Raising a lower bound with cutting planes, one fixed square at a time: one Ca–H σ bond of the molecule [NH2][CaH]

The molecule CaH₃N (SMILES [NH2][CaH]). Bond lengths in Å: Ca–H5 1.76. We keep 2 electrons in 2 localized RHF/def2-SVP orbitals, and freeze the other 28. Filled in the mean field: 1 = σ(Ca–H5). Empty: 2 = σ*(Ca–H5).

Let a_p and b_p remove an up and a down electron from orbital p, and E_pq = a_p†a_q + b_p†b_q. Then H = Σ h_pq E_pq + ½ Σ (pq|rs) (E_pq E_rs − δ_qr E_ps) is defined by these rounded integrals, with h_pq = h_qp and (pq|rs) = (qp|rs) = (rs|pq). Any others are set to zero. That can drop small repulsion integrals. With that and the rounding, this H is only a model of the active space. Energies are in millihartree.
h11 = −856, h22 = −339, h12 = 130
(11|11) = 513, (11|22) = 367, (22|22) = 303
(12|12) = 81
(11|12) = −130, (22|12) = −72

E₀ is the lowest energy of this finite-basis H for N↑ = 1 up and N↓ = 1 down electrons. Write u_p = a_p†a_p and d_p = b_p†b_p for the occupations. ⟨H⟩ is linear in the moments, the expectation values of normal-ordered products, which make up the reduced density matrices (RDMs). As H is real, we can take the state to be real, so that a product and its adjoint have the same moment. We also average every state over exchanging up and down, so that ⟨d1⟩ = ⟨u1⟩ and so on. Minimizing ⟨H⟩ over all values of the moments that meet a chosen set of necessary conditions is a semidefinite program, and gives a lower bound (the variational 2-RDM method, or bootstrap).

The N-representability conditions that we impose are:
- Sum rules: ⟨(N↑ − 1)X⟩ = ⟨(N↓ − 1)X⟩ = 0, where X is 1, a_p†a_q or b_p†b_q.
- Box bounds: a product of occupations has a moment between 0 and 1, and any other moment is within ±0.5.
- ⟨A†A⟩ ≥ 0 for each single operator A that is a product of one or two creators or annihilators.
- The square O†O has ⟨O†O⟩ ≥ 0 for every real combination O of the operators in a chosen basis, so that their moment matrix ⟨A†B⟩ is positive semidefinite. It has a block for each way of changing N↑ and N↓, up to exchanging them: a†a (with b†b and 1), a†b, aa, ba, a†a†, a†b†, a and a†. Complete blocks give the P (pair), Q (hole pair) and G (particle–hole) conditions. With only two electrons, P alone would already be exact.

This H is small enough to diagonalize, so we do that first. To make a trial state, we take the main kets of the exact lowest state, and optimize and round their amplitudes. This trial state, which we don't normalize, gives an upper bound. In its kets, pq creates the singlet pair a_p†b_q† + a_q†b_p†, and pp creates a_p†b_p†.
ψ = 500|11⟩ − 50|22⟩ + 6|12⟩
Its energy is U ≈ −1207.026, and its correlation energy, counted from its first ket, is 8.0. The orbitals hold 1.98 and 0.02 electrons. By the gap we mean U minus the lower bound, and by a gain or loss a rise or fall of the lower bound. We also solve with complete blocks beforehand, and use that bound and E₀ to judge our progress and decide when to stop.

We start with an empty basis. The bound is then −1477.0.

Instead of enlarging the basis, we now add cutting planes: single conditions ⟨O†O⟩ ≥ 0, in which O has up to 4 terms with fixed coefficients. The problem is then a linear program. The most violated cut on a few operators is the lowest eigenvector of their moment matrix at the minimizer. We also try 1 − θ times that matrix plus θ times the trial state's, which favours an O that nearly annihilates ψ. The eigenvectors are scaled and rounded to integers.

If the square averages to −v at the minimizer and to s in ψ, then moving the minimizer a fraction v/(v + s) of the way to ψ satisfies the cut. So its gain has the ceiling gap × v/(v + s). At each step we search all the operators, in the basis or not, for small sets that give a violated cut, and shortlist up to ten by cheap estimates that use ψ. We make their cuts for θ = 0, 0.5, 0.8 and 0.95, and discard any that the minimizer satisfies. We try the rest by solving again, and keep the best. Those that we show or work through are picked afterwards: the winner, and a random sample that favours cuts from the same set. Choices are made before rounding, and ties or very near ties are broken arbitrarily. Gains, losses and computed bounds follow from the rounded gaps, so a very small gain or loss shows as zero. Moments, matrix entries, weights and other diagnostics are each rounded from unrounded values, so they can disagree in the last digits, or show as zero when small. Numbers are computed in floating point unless they are called proved. Proved bounds are rounded outwards, and the windows between them come from the printed numbers, as do percentages. By the minimizer we mean the optimal moments, taken near their analytic centre if they aren't unique.

The dual solution is a certificate: it writes ⟨H⟩ as the bound plus nonnegative terms, such as weighted squares. A term's slack is its value in ψ, so the slacks add up to the gap and show where the bound, or ψ, falls short. In a tight certificate, an operator's square can therefore have a large weight only if the operator nearly annihilates ψ. A certificate's split into squares isn't unique, so squares that we quote in different places can come from different splits.

Step 1. The gap is 270.0. We try 8 cuts, and show 7.
Terms with most slack, taking at most one from each block: 232(0.5 + ⟨d2a1†a2⟩) has 116; 162(0.5 + ⟨a1†b2†b1a2⟩) has 81; 162(0.5 + ⟨a1†b1†b2a2⟩) has 65.
The minimizer has ⟨d2a1†a2⟩ = −0.5 (0.00 in ψ; coefficient −288 in ⟨H⟩, counting every term with this moment) and ⟨a1†b2†b1a2⟩ = −0.5 (0.00 in ψ; coefficient 162 in ⟨H⟩). For A = a1†a2, B = u2, C = b1†b2 and D = b2†b1,
⟨A†A⟩ = ⟨u2⟩ − ⟨u1u2⟩ = 0
⟨A†B⟩ = 0, ⟨B†B⟩ = ⟨u2⟩ = 0
⟨A†C⟩ = ⟨a1†b2†b1a2⟩ = −0.5, ⟨B†C⟩ = ⟨d2a1†a2⟩ = −0.5, ⟨C†C⟩ = ⟨u2⟩ − ⟨u1u2⟩ = 0
⟨A†D⟩ = ⟨a1†b1†b2a2⟩ = −0.5, ⟨B†D⟩ = ⟨d2a1†a2⟩ = −0.5, ⟨C†D⟩ = 0, ⟨D†D⟩ = ⟨u1⟩ − ⟨u1u2⟩ = 1
In ψ, these entries are 0.01; 0, 0.01; 0.00, −0.001, 0.01; −0.10, 0.00, 0, 0.99.
θ | O | ⟨O†O⟩ | in ψ | ceiling | gain
0 | 2A + 2B + 2C + D | −11 | 0.7 | 254 | 212.7
0.8 | 3A + 3C + 2B + D | −19 | 0.6 | 262 | 176.5
0.95 | 5A + 5C + 4B + D | −53 | 0.6 | 267 | 176.5
0.95 | a1†a2 + u2 + b1†b2 | −2.0 | 0.03 | 266 | 162.0
0.8 | a1†a2 + b1†b2 + d2 | −2.0 | 0.03 | 266 | 162.0
0.8 | a1†b1 + a1†b2 − a2†b2 | −3.0 | 0.01 | 269 | 174.0
0.95 | b2a1 + b1a2 + b2a2 | −3.0 | 0.01 | 269 | 174.0
We keep the square of 2 a1†a2 + 2 u2 + 2 b1†b2 + b2†b1. Since b1†b2 puts an electron into the nearly full σ(Ca–H5), it nearly annihilates ψ, and its square averages to only 0.010 there.

Step 2. The gap is 57.3. We try 21 cuts, and show 6.
Terms with most slack: 85(0.5 + ⟨a1†b1†b2a2⟩) has 34; the square of a1†a2 + u2 + b1†b2 + 0.5 b2†b1 with weight 77 has 14.
The minimizer has ⟨a1†b1†b2a2⟩ = −0.5 (−0.10 in ψ; coefficient 162 in ⟨H⟩). For A = a1†a2 and B = b2†b1,
⟨A†A⟩ = ⟨u2⟩ − ⟨u1u2⟩ = 0
⟨A†B⟩ = ⟨a1†b1†b2a2⟩ = −0.5, ⟨B†B⟩ = ⟨u1⟩ − ⟨u1u2⟩ = 1
In ψ, these entries are 0.01; −0.099, 0.99.
θ | O | ⟨O†O⟩ | in ψ | ceiling | gain
0 | 2A + B | −1.0 | 0.63 | 35 | 21.2
0.5 | 3A + B | −2.0 | 0.49 | 46 | 28.2
0.8 | 5A + B | −4.0 | 0.25 | 54 | 33.9
0.95 | 8A + B | −7.0 | 0.05 | 57 | 37.0
0.95 | 8 b2a2 + b1a1 | −7.0 | 0.04 | 57 | 37.0
0.95 | 8 a1†b1† + a2†b2† | −7.0 | 0.04 | 57 | 37.0
We keep the square of 8 a1†a2 + b2†b1. To see why a1†a2 and b2†b1 go together, note that a1†a2|22⟩ = b2†b1|11⟩. These kets have amplitudes −50 and 500 in ψ, so they cancel in a1†a2 + 0.1 b2†b1. Its square averages to 0.00014 in ψ, against 0.010 for a1†a2 alone.

Step 3. The gap is 20.27. We try 8 cuts, and show 5.
Terms with most slack: the square of a1†a2 + u2 + b1†b2 + 0.5 b2†b1 with weight 77 has 14; 7.3(0.5 + ⟨a1†b2†b1a2⟩) has 3.7.
The minimizer has ⟨a1†b2†b1a2⟩ = −0.5 (0.00 in ψ; coefficient 162 in ⟨H⟩). For A = a1†a2 and B = b1†b2,
⟨A†A⟩ = ⟨u2⟩ − ⟨u1u2⟩ = 0
⟨A†B⟩ = ⟨a1†b2†b1a2⟩ = −0.5, ⟨B†B⟩ = ⟨u2⟩ − ⟨u1u2⟩ = 0
In ψ, these entries are 0.01; 0.00, 0.01.
θ | O | ⟨O†O⟩ | in ψ | ceiling | gain
0 | A + B | −1.0 | 0.02 | 19.9 | 3.67
0.95 | a1†b2 + a2†b2 | −0.54 | 0.012 | 19.8 | 2.98
0.5 | b2a1 + b1a2 − b2a2 | −2.1 | 0.02 | 20.1 | 3.28
0.95 | a1†b1† + a1†b2† + a2†b1† | −2.1 | 0.02 | 20.1 | 3.28
0.5 | a1†b2† + a2†b1† | −1.0 | <0.01 | 20.3 | 3.67
We keep the square of a1†a2 + b1†b2. Since a1†a2 puts an electron into the nearly full σ(Ca–H5), it nearly annihilates ψ, and its square averages to only 0.010 there.

Step 4. The gap is 16.60. We try 10 cuts, and show 5.
The minimizer has ⟨d2a1†a2⟩ = −0.06 (0.00 in ψ; coefficient −288 in ⟨H⟩) and ⟨a1†a2⟩ = −0.03 (0.01 in ψ; coefficient 520 in ⟨H⟩). For A = a1†b1, B = a1†b2 and C = a2†b2,
⟨A†A⟩ = ⟨u1⟩ − ⟨u1d1⟩ = 0
⟨A†B⟩ = ⟨a1†a2⟩ − ⟨d1a1†a2⟩ = −0.063, ⟨B†B⟩ = ⟨u2⟩ − ⟨u1d2⟩ = 0
⟨A†C⟩ = −⟨a1†b2†b1a2⟩ = 0, ⟨B†C⟩ = −⟨d2a1†a2⟩ = 0.063, ⟨C†C⟩ = ⟨u2⟩ − ⟨u2d2⟩ = 0
In ψ, these entries are 0.00; −0.001, 0.01; −0.0001, 0.001, 0.00.
θ | O | ⟨O†O⟩ | in ψ | ceiling | gain
0 | A + B − C | −0.25 | 0.006 | 16.2 | 11.10
0.95 | 2A − 2C + B | −0.50 | 0.003 | 16.5 | 1.38
0 | a1†b1 + a1†b2 | −0.12 | 0.008 | 15.6 | 7.55
0.5 | a1†b1† − a1†b2† | −0.12 | 0.008 | 15.6 | 7.55
0 | a1†b1† − a1†b2† − a2†b1† | −0.25 | 0.006 | 16.2 | 11.10
We keep the square of a1†b1 + a1†b2 − a2†b2.

Step 5. The gap is 5.50. We try 26 cuts, and show 7.
Terms with most slack: the square of a1†a2 + u2 + b1†b2 + 0.5 b2†b1 with weight 18 has 3.2.
The minimizer has ⟨a1†b1†b2a2⟩ = −0.29 (−0.10 in ψ; coefficient 162 in ⟨H⟩) and ⟨u1d2⟩ = 0.06 (0.00 in ψ). For A = a1†b2 and B = a2†b1,
⟨A†A⟩ = ⟨u2⟩ − ⟨u1d2⟩ = 0
⟨A†B⟩ = −⟨a1†b1†b2a2⟩ = 0.294, ⟨B†B⟩ = ⟨u1⟩ − ⟨u1d2⟩ = 0.88
In ψ, these entries are 0.0099; 0.099, 0.99.
θ | O | ⟨O†O⟩ | in ψ | ceiling | gain
0 | 3A − B | −0.88 | 0.49 | 3.5 | 1.99
0.5 | 4A − B | −1.5 | 0.36 | 4.4 | 2.54
0.8 | 6A − B | −2.6 | 0.16 | 5.2 | 3.11
0.95 | 9A − B | −4.4 | 0.01 | 5.5 | 4.53
0.95 | 9 a1†a2 + 2 b1†b2 + b2†b1 | −1.5 | 0.07 | 5.3 | 1.67
0.5 | 4 b2a2 + b1a1 | −1.5 | 0.36 | 4.4 | 2.54
0.5 | 4 a1†b1† + a2†b2† | −1.5 | 0.36 | 4.4 | 2.54
We keep the square of 9 a1†b2 − a2†b1. Note that a1†b2|22⟩ = −a2†b1|11⟩. These kets have amplitudes −50 and 500 in ψ, so they cancel in a1†b2 − 0.1 a2†b1. Its square averages to 0 in ψ, against 0.010 for a1†b2 alone.

Step 6. The gap is 0.974. We try 15 cuts, and show 8.
Terms with most slack: the square of a1†a2 + b1†b2 with weight 23 has 0.47; the square of a1†b1 + a1†b2 − a2†b2 with weight 58 has 0.33.
The minimizer has ⟨a1†b2†b1a2⟩ = −0.012 (0.000 in ψ; coefficient 162 in ⟨H⟩). For A = b1†b2, B = a1†a2 and C = a2†a1,
⟨A†A⟩ = ⟨u2⟩ − ⟨u1u2⟩ = 0.0124
⟨A†B⟩ = ⟨a1†b2†b1a2⟩ = −0.0124, ⟨B†B⟩ = ⟨u2⟩ − ⟨u1u2⟩ = 0.0124
⟨A†C⟩ = ⟨a1†b1†b2a2⟩ = −0.1107, ⟨B†C⟩ = 0, ⟨C†C⟩ = ⟨u1⟩ − ⟨u1u2⟩ = 0.988
In ψ, these entries are 0.01004; 0.00014, 0.010; −0.09898, 0, 0.99.
θ | O | ⟨O†O⟩ | in ψ | ceiling | gain
0 | 8A + 5B + C | −0.67 | 0.31 | 0.67 | 0.000
0.5 | 9A + 4B + C | −0.69 | 0.19 | 0.76 | 0.000
0.8 | 9A + 2B + C | −0.40 | 0.067 | 0.83 | 0.000
0.95 | 20A + 2C + B | −0.43 | 0.073 | 0.83 | 0.488
0.5 | 9 a1†a2 + 4 b1†b2 + b2†b1 | −0.69 | 0.19 | 0.76 | 0.000
0.95 | b2a1 + b1a2 | −0.025 | 0.0006 | 0.95 | 0.000
0 | 4 a2†b1† + a1†b1† | −0.012 | 0.022 | 0.34 | 0.000
0 | a1†b2† + a2†b1† | −0.025 | 0.0006 | 0.95 | 0.000
We keep the square of 20 b1†b2 + 2 a2†a1 + a1†a2. Note that b1†b2|22⟩ = a2†a1|11⟩. These kets have amplitudes −50 and 500 in ψ, so they cancel in b1†b2 + 0.1 a2†a1. Its square averages to 0.00014 in ψ, against 0.010 for b1†b2 alone.

Step 7. The gap is 0.486. We try 9 cuts, and show 5.
The minimizer has ⟨a1†b2†b1a2⟩ = −0.0031 (0.0001 in ψ; coefficient 162 in ⟨H⟩) and ⟨u2d2⟩ = 0.014 (0.010 in ψ). For A = a1†b1 and B = a2†b2,
⟨A†A⟩ = ⟨u1⟩ − ⟨u1d1⟩ = 0
⟨A†B⟩ = −⟨a1†b2†b1a2⟩ = 0.0031, ⟨B†B⟩ = ⟨u2⟩ − ⟨u2d2⟩ = 0
In ψ, these entries are 0.00014; −0.000143, 0.00014.
θ | O | ⟨O†O⟩ | in ψ | ceiling | gain
0 | A − B | −0.0062 | 0.00057 | 0.45 | 0.005
0.8 | 10 a1†a2 + 10 b1†b2 + a2†a1 + b2†b1 | −0.57 | 0.058 | 0.44 | 0.005
0.8 | 8 a1†b1 + a1†b2 | −0.016 | <0.0001 | 0.49 | 0.015
0 | b2a1 + b1a2 | −0.0062 | 0.00057 | 0.45 | 0.005
0 | a1†b2† + a2†b1† | −0.0062 | 0.00057 | 0.45 | 0.005
We keep the square of 8 a1†b1 + a1†b2.

Step 8. The gap is 0.471. We try 9 cuts, and show 5.
Terms with most slack: the square of a1†b1 + a1†b2 − a2†b2 with weight 54 has 0.31; the square of b1†b2 + 0.1 a2†a1 + 0.05 a1†a2 with weight 533 has 0.10.
The minimizer has ⟨a1†b2†b1a2⟩ = −0.005 (0.000 in ψ; coefficient 162 in ⟨H⟩) and ⟨u2d2⟩ = 0.014 (0.010 in ψ). For A = a1†b1 and B = a2†b2,
⟨A†A⟩ = ⟨u1⟩ − ⟨u1d1⟩ = 0.0001
⟨A†B⟩ = −⟨a1†b2†b1a2⟩ = 0.0048, ⟨B†B⟩ = ⟨u2⟩ − ⟨u2d2⟩ = 0.0001
In ψ, these entries are 0.00014; −0.000143, 0.00014.
θ | O | ⟨O†O⟩ | in ψ | ceiling | gain
0 | A − B | −0.0094 | 0.00057 | 0.44 | 0.058
0.5 | 9 b1†b2 + 2 a1†a2 + a2†a1 | −0.11 | 0.067 | 0.293 | 0.040
0.95 | 10 a1†a2 + 10 b1†b2 + a2†a1 + b2†b1 | −0.88 | 0.058 | 0.44 | 0.063
0.5 | b2a1 + b1a2 | −0.0094 | 0.00057 | 0.44 | 0.058
0.5 | a1†b2† + a2†b1† | −0.0094 | 0.00057 | 0.44 | 0.058
We keep the square of 10 a1†a2 + 10 b1†b2 + a2†a1 + b2†b1.

Step 9. The gap is 0.408. We try 18 cuts, and show 6.
The minimizer has ⟨u2⟩ = 0.0074 (0.0100 in ψ). For A = a1†b2 and B = a2†b1,
⟨A†A⟩ = ⟨u2⟩ − ⟨u1d2⟩ = 0.00700
⟨A†B⟩ = −⟨a1†b1†b2a2⟩ = 0.0866, ⟨B†B⟩ = ⟨u1⟩ − ⟨u1d2⟩ = 0.992
In ψ, these entries are 0.00990; 0.0990, 0.990.
θ | O | ⟨O†O⟩ | in ψ | ceiling | gain
0 | 11A − B | −0.066 | 0.010 | 0.35 | 0.185
0.8 | 21A − 2B | −0.22 | 0.010 | 0.39 | 0.214
0.95 | 10A − B | −0.040 | 0 | 0.41 | 0.246
0.5 | 11 b2a2 + b1a1 | −0.066 | 0.010 | 0.35 | 0.185
0 | 10 a1†b1† − 6 a1†b2† − 6 a2†b1† + a2†b2† | −0.46 | 0.021 | 0.39 | 0.000
0 | 4 a2†b1† − a1†b1† | −0.0025 | 0.0027 | 0.196 | 0.023
We keep the square of 10 a1†b2 − a2†b1.

Step 10. The gap is 0.162. We try 19 cuts, and show 7.
Terms with most slack: the square of a1†b1 + a1†b2 − a2†b2 with weight 21 has 0.118; the square of a1†a2 + b1†b2 + 0.1 a2†a1 + 0.1 b2†b1 with weight 60 has 0.034.
The minimizer has ⟨a1†a2⟩ = −0.001 (0.011 in ψ; coefficient 520 in ⟨H⟩). For A = a1†b1 and B = a1†b2,
⟨A†A⟩ = ⟨u1⟩ − ⟨u1d1⟩ = 0.000515
⟨A†B⟩ = ⟨a1†a2⟩ − ⟨d1a1†a2⟩ = −0.002744, ⟨B†B⟩ = ⟨u2⟩ − ⟨u1d2⟩ = 0.0110
In ψ, these entries are 0.000143; −0.00119, 0.0099.
θ | O | ⟨O†O⟩ | in ψ | ceiling | gain
0 | 4A + B | −0.0027 | 0.0027 | 0.081 | 0.057
0.5 | 5A + B | −0.0036 | 0.0016 | 0.112 | 0.080
0.8 | 7A + B | −0.0022 | 0.00025 | 0.145 | 0.027
0.5 | 5 a2†b2 − a1†b2 | −0.0036 | 0.0016 | 0.112 | 0.080
0 | 4 b2a1 + b2a2 | −0.0027 | 0.0027 | 0.081 | 0.057
0 | 4 a1†b2† − a1†b1† | −0.0027 | 0.0027 | 0.081 | 0.057
0.5 | 5 a2†b1† − a1†b1† | −0.0036 | 0.0016 | 0.112 | 0.080
We keep the square of 5 a1†b1 + a1†b2.

With 10 cuts, the bound is −1207.108 and the gap is 0.082. We stop here, because our limited search finds no candidate that gains much, though a wider one might. These are the cuts' weights in the final certificate, and what each is now worth:
step | gain when added | weight now | loss if removed now
1 | 212.7 | 0 | 0.000
2 | 37.0 | 0 | 0.000
3 | 3.67 | 0 | 0.000
4 | 11.10 | 0 | 0.000
5 | 4.53 | 0.076 | 0.002
6 | 0.488 | 0 | 0.000
7 | 0.015 | 0.68 | 0.004
8 | 0.063 | 0.80 | 0.389
9 | 0.246 | 6.4 | 0.309
10 | 0.080 | 22 | 0.080
Putting the cuts' terms into the basis instead (9 more operators), so that the solver can choose the coefficients, leaves a gap of 0.001.

Completing every block, which gives all of P, Q and G, would leave a gap of 0.001. Adding the T1 and T2 conditions as well, ⟨O†O + OO†⟩ ≥ 0 for every cubic O, would leave 0.001.

For a proof in whole numbers, we take the conditions that we chose, and leave out operators or split blocks wherever that loses little. We then search for whole numbers near their sum-of-squares certificate for 1000⟨H⟩, by lattice reduction and simulated annealing, having found nothing good enough for 20⟨H⟩, 40⟨H⟩, 100⟨H⟩ or 400⟨H⟩.

Single squares, with |O|² = O†O: 802|10 a1†a2 + 10 b1†b2 + a2†a1 + b2†b1|² + 121|9 a1†b2 − a2†b1|² + 6387|10 a1†b2 − a2†b1|² + 23200|5 a1†b1 + a1†b2|²
Sum rules: (N↑ − 1)(−1207112 − 11715769 u1 + 1093000 d1 − 288000 b1†b2 + 303000 d2)
Subtract the averages of all these from 1000⟨H⟩. For example, these coefficients of 1000⟨H⟩ split as follows:
⟨u1⟩: −1712000 = 588112 (single squares) − 2300112 (sum rules)
⟨a1†a2⟩: 520000 = 232000 (single squares) + 288000 (sum rules)
⟨u2⟩: −678000 = 832101 (single squares) − 1510112 (sum rules) + 11 (remainder)
⟨u1d1⟩: 513000 = −580000 (single squares) + 1093000 (sum rules)
⟨d1a1†a2⟩: −520000 = −232000 (single squares) − 288000 (sum rules)
⟨a1†b2†b1a2⟩: 162000 = 162004 (single squares) − 4 (remainder)
⟨a1†b1†b2a2⟩: 162000 = 161998 (single squares) + 2 (remainder)
⟨d2a1†a2⟩: −288000 = −288000 (sum rules)
The remainder is −1207112 + 11⟨u2⟩ + 12449773⟨u1u2⟩ + 16209⟨u1d2⟩ − 4⟨a1†b2†b1a2⟩ + 2⟨a1†b1†b2a2⟩, which by the box bounds is at least −1207115.
So E₀ ≥ −1207115/1000. The computed bound was −1207.108, so this shorter proof gives up 0.007.

With the trial state, we have proved −1207.115 ≤ E₀ ≤ −1207.025, a window of 0.090, or 1.1% of ψ's correlation energy. Our earlier diagonalization gave E₀ ≈ −1207.027, so the lower bound is off by 0.088 and the upper by 0.002.